Exactly solvable pieces for the mixed-spin (1, 1/2) Heisenberg model on the two-sublattice body-centred cubic lattice

Spins 1 (A sites) and 1/2 (B sites) sit on the infinite body-centred cubic lattice. Its 3D cell has two sites (A, B), and B(−1,0,0) is B shifted by (−1,0,0) cells. Each cell's eight bonds are equivalent, with J = 1: A–B, A–B(−1,0,0), A–B(0,−1,0), A–B(0,0,−1), A–B(−1,−1,0), A–B(−1,0,−1), A–B(0,−1,−1), A–B(−1,−1,−1).
H = Σ J Sᵢ·Sⱼ counts each bond once, with ħ = 1. Bound the ground-state energy per site, e.

Decimal bounds are rounded outwards (lower ones down, upper ones up). Gaps and percentages come from the printed numbers.

Let c be the mean of ⟨S·S⟩ over the bonds. There are 4 bonds per site, so e = 4c. An operator inequality on a small piece, averaged over its symmetry copies, constrains c in any state. Minimizing e under such constraints gives a lower bound. A piece's sites are numbered as listed, and a sum of spins shares its letter with its quantum number.

Single bonds allow −1 ≤ c ≤ 1/2 for spins 1/2 and 1, so e ≥ −4, with the optimum c = −1.

Stars.
(a) On the eight-arm star {B, A, A(1,0,0), A(0,1,0), A(0,0,1), A(1,1,0), A(1,0,1), A(0,1,1), A(1,1,1)}, K = S₂+…+S₉ and T = S₁+K give S₁·K = (1/2)T(T+1) − (1/2)K(K+1) − 3/8, with minimum −9/2 at (K, T) = (8, 15/2) (next −4 at (7, 13/2), then −7/2 at (6, 11/2)). Its eight bonds give 8c ≥ −9/2, which the last optimum's −8 violates.
By (a), e = (1/2)(8c) ≥ −9/4, now at c = −9/16.

Complete multipartite pieces.
(b) On the complete bipartite graph of 2 + 4 sites {B, B(1,0,0), A(1,0,0), A(1,1,0), A(1,0,1), A(1,1,1)}, K = S₁+S₂, L = S₃+S₄+S₅+S₆ and T = K+L give K·L = (1/2)T(T+1) − (1/2)L(L+1) − (1/2)K(K+1), with minimum −5 at (K, L, T) = (1, 4, 3) (next −4 at (1, 3, 2)). Its eight bonds give 8c ≥ −5, which the last optimum's −9/2 satisfies.
They gain nothing, as c = −9/16 still satisfies the one inequality kept for these pieces.

Trial states give upper bounds.
Put B down and A up in every cell. Then 8 of 8 bonds are antiparallel, so c = −1/2 and e ≤ −2.
On each antiparallel bond, with i up and j down, now apply exp(−2iθ SˣᵢSʸⱼ), and write s = sin θ, u = cos θ. These gates commute, and a partner of spin S shortens a site's mean spin by u^(2S). Summing 2S over a site's partners gives m = 8 (A) and 16 (B). With g = uᵐ⁻¹, a gated bond's ⟨S·S⟩ is multiplied by gᵢgⱼ + s(gᵢ + gⱼ):
  c = −(1/2)u²² − (1/2)su⁷ − (1/2)su¹⁵
At s = 0.09, c ≈ −0.54329 and e ≤ −2.1731.

Each row keeps the pieces above it, except in the last column. Gaps run from the exact fractions above to the −2.1731 of the gated state, relative to its magnitude.
pieces added | inequalities kept for these pieces (the strongest for each left side) | e ≥ | gap | e ≥ from these and single bonds
single bonds | 2 | −4.0000 | 84% | −4.0000
stars | 1 | −2.2500 | 3.5% | −2.2500
complete multipartite pieces | 1 | −2.2500 | 3.5% | −2.5000
The last column also rests on:
  for complete multipartite pieces, e = (1/2)(8c) ≥ −5/2

So −2.2500 ≤ e ≤ −2.1731.